A stack of three layers of electrons

Fermions with the Coulomb interaction fill parallel planes, each with density 1/(πr_s²) and a neutralizing background in that plane, with no tunnelling. In Hartree units, we bound the ground-state energy per particle, ε, for d = 0.3, 1 and 2.

Layer | Height z | Charge | r_s | Flavours | Principal masses
1 | 0 | −1 | 1.5 | 6 | 5, 10
2 | d | −1 | 1.5 | 2 | 1, 9
3 | 3d | −1 | 1.5 | 4 | 2, 4

Bounds on ε are rounded outwards (lower ones down, upper ones up). Gaps and the trial's gain come from the printed numbers.

A layer with ν flavours has kinetic energy at least t = 1/(ν m r_s²), and its Fermi sea has the exchange energy −8/(3π√ν r_s), with m the masses' geometric mean and exchange reduced by the ellipse. From above, each layer is independently a sea, a polarized sea or a crystal (a polarized determinant of Gaussians on a triangular lattice). Let x be its share of the particles.

Layer | Share x | t | Exchange | Best state | Kinetic | Potential
1 | 1/3 | 0.01048 | −0.229 | crystal | 0.1154 | −0.6495
2 | 1/3 | 0.07407 | −0.372 | polarized | 0.1481 | −0.5259
3 | 1/3 | 0.03928 | −0.281 | polarized | 0.1571 | −0.5617
So Σxt = 0.04128 and ε ≤ −0.438.

From below (Onsager, Lieb–Narnhofer), smear each charge of layer i, and its background, over a ball of radius Rᵢ, and let zᵢⱼ be the layers' distances. By Newton's theorem that can only lower repulsion. The smeared energy is positive, once the self-energies 3x/(5R) are added. A sheet's potential is −2πn|z|, so unsmearing the backgrounds costs xᵢ⟨|zᵢⱼ + h − h′| − zᵢⱼ⟩/r_s,j² for each ordered pair of layers, h and h′ being heights in their balls. Within a layer that's 18xR/(35r_s²). For hollow shells 3/5 and 18/35 become 1/2 and 2/3.

d = 0.3 | 1 | 2 | 3
R | 1.06 | 1.02 | 1.11
R/r_s | 0.71 | 0.68 | 0.74
self-energy | 0.18868 | 0.19608 | 0.18018
own background | 0.08076 | 0.07771 | 0.08457
The overlap 1–2 (1.06 + 1.02 > 0.3) costs 0.08476, 2–3 (1.02 + 1.11 > 0.6) costs 0.04139 and 1–3 (1.06 + 1.11 > 0.9) costs 0.01703. So ε ≥ 0.04128 − 0.56494 − 0.24304 − 0.14318, which certifies −0.910.

d = 1 | 1 | 2 | 3
R | 1.32 | 1.3 | 1.57
R/r_s | 0.88 | 0.87 | 1.0
self-energy | 0.15152 | 0.15385 | 0.12739
own background | 0.10057 | 0.09905 | 0.11962
The overlap 1–2 (1.32 + 1.3 > 1) costs 0.02628 and 2–3 (1.3 + 1.57 > 2) costs 0.00107. So ε ≥ 0.04128 − 0.43276 − 0.31924 − 0.02735, which certifies −0.739.

d = 2 | 1 | 2 | 3
R | 1.55 | 1.55 | 1.62
R/r_s | 1.0 | 1.0 | 1.1
self-energy | 0.12903 | 0.12903 | 0.12346
own background | 0.11810 | 0.11810 | 0.12343
The overlap 1–2 (1.55 + 1.55 > 2) costs 0.00240. So ε ≥ 0.04128 − 0.38152 − 0.35963 − 0.00240, which certifies −0.703.

ε ≥ | d = 0.3 | d = 1 | d = 2
equal shells | −0.956 (R = 0.84) | −0.775 (R = 1.1) | −0.732 (R = 1.26)
unequal shells | −0.955 | −0.771 | −0.731
unequal balls | −0.910 | −0.739 | −0.703
best gap/0.479, the trial's gain over Σxt | 99% | 63% | 55%